Frustrating spins 1 and 2 on an offset stack of two triangles

Sites 1, 3, 4, 6 have spin s = 2; sites 2, 5 have spin s = 1. H = Σ J Sᵢ·Sⱼ over 9 bonds:
J = 3 on 1–3, 2–4, 3–5, 4–6
J = 2 on 2–3, 4–5
J = x on 1–2, 3–4, 5–6
As x rises from 0, bound the first point x* at which the ground state's total spin changes.

Bounds are rounded outwards (lower ones down, upper ones up), and the intercepts and slopes of the states' lines are rounded up. Percentages come from the printed bounds.

Write H = A + xB. For x ≤ 0, Lieb–Mattis applies to the sublattices {1,2,5,6} and {3,4}, of spins 2×2 + 2×1 = 6 and 2×2 = 4, so S = 2. Let E be the lowest energy with S = 2, and F that of the other 10 sectors. Certified diagonalization (<0.1 s) gives, at x = 0:
S | multiplets | energy ≥ | slope ⟨B⟩ ≤
0 | 33 | −47.520 | 2.069
1 | 90 | −51.076 | 4.474
2 | 126 | −54.360 | 6.812
3 | 135 | −48.556 | 7.059
4 | 121 | −40.986 | 7.171
5 | 92 | −31.606 | 7.276
The 5 sectors left out have energy ≥ −20.401.

Split B into solvable pieces:
  S₁·S₂ ≥ −1×(2 + 1) = −3; likewise S₅·S₆
  S₃·S₄ ≥ −2×(2 + 1) = −6
So B ≥ −2×3 − 6 = −12. By Weyl, F ≥ −51.076 − 12x while E's state at x = 0 gives E ≤ −54.359 + 6.812x, so x* ≥ 3.283/18.812 ≥ 0.174.

E and F are concave, so they lie above their chords and below their states' lines ⟨A⟩ + x⟨B⟩. The spin holds while one of E's lines is under F's chords, and has changed once one of F's lines is under E's chords. A coarse scan first finds the spin changed at x = 1, so start there.
x = 1: E ≥ −48.65 with line −52.133 + 3.484x, and F ≥ −48.927 (S = 1) with line −47.514 − 1.411x.
  −52.133 + 3.484x minus F's chord is −1.057 at 0 and 0.278 at 1, so x* ≥ 1×1.057/1.335 ≥ 0.79.
  −47.514 − 1.411x minus E's chord is 6.846 at 0 and −0.275 at 1, so x* ≤ 1×6.846/7.121 ≤ 0.97.
x = 0.9: E ≥ −49.038 with line −52.863 + 4.252x, and F ≥ −48.834 (S = 1) with line −48.429 − 0.449x.
  [0, 0.9] is safe: at worst, at 0.9, −49.036 < −48.834.
  −52.863 + 4.252x minus F's chord is −0.2022 at 0.9 and 0.316 at 1, so x* ≥ 0.9 + 0.1×0.2022/0.5182 ≥ 0.9390.
  −48.429 − 0.449x minus E's chord is 0.2049 at 0.9 and −0.228 at 1, so x* ≤ 0.9 + 0.1×0.2049/0.4329 ≤ 0.9474.
x = 0.95: E ≥ −48.8338 with line −52.5308 + 3.8917x, and F ≥ −48.8681 (S = 1) with line −47.9925 − 0.9216x.
  −52.5308 + 3.8917x minus F's chord is −0.19427 at 0.9 and 0.034415 at 0.95, so x* ≥ 0.9 + 0.05×0.19427/0.228685 ≥ 0.9424.
  −47.9925 − 0.9216x minus E's chord is 0.21606 at 0.9 and −0.03422 at 0.95, so x* ≤ 0.9 + 0.05×0.21606/0.25028 ≤ 0.9432.

So 0.9424 ≤ x* ≤ 0.9432. The width is 0.085% of the lower end, and Weyl's bound reached 18% of that end. To first order in x, S = 1 would cross at (−51.076 + 54.36)/(6.812 − 4.474) ≈ 1.40. Classical spins start to cant near 0.796. Further diagonalization finds a ground state with S = 1 at x = 0.946 and 1; S = 0 at x = 2, 3, 4, 6, 10 and 20.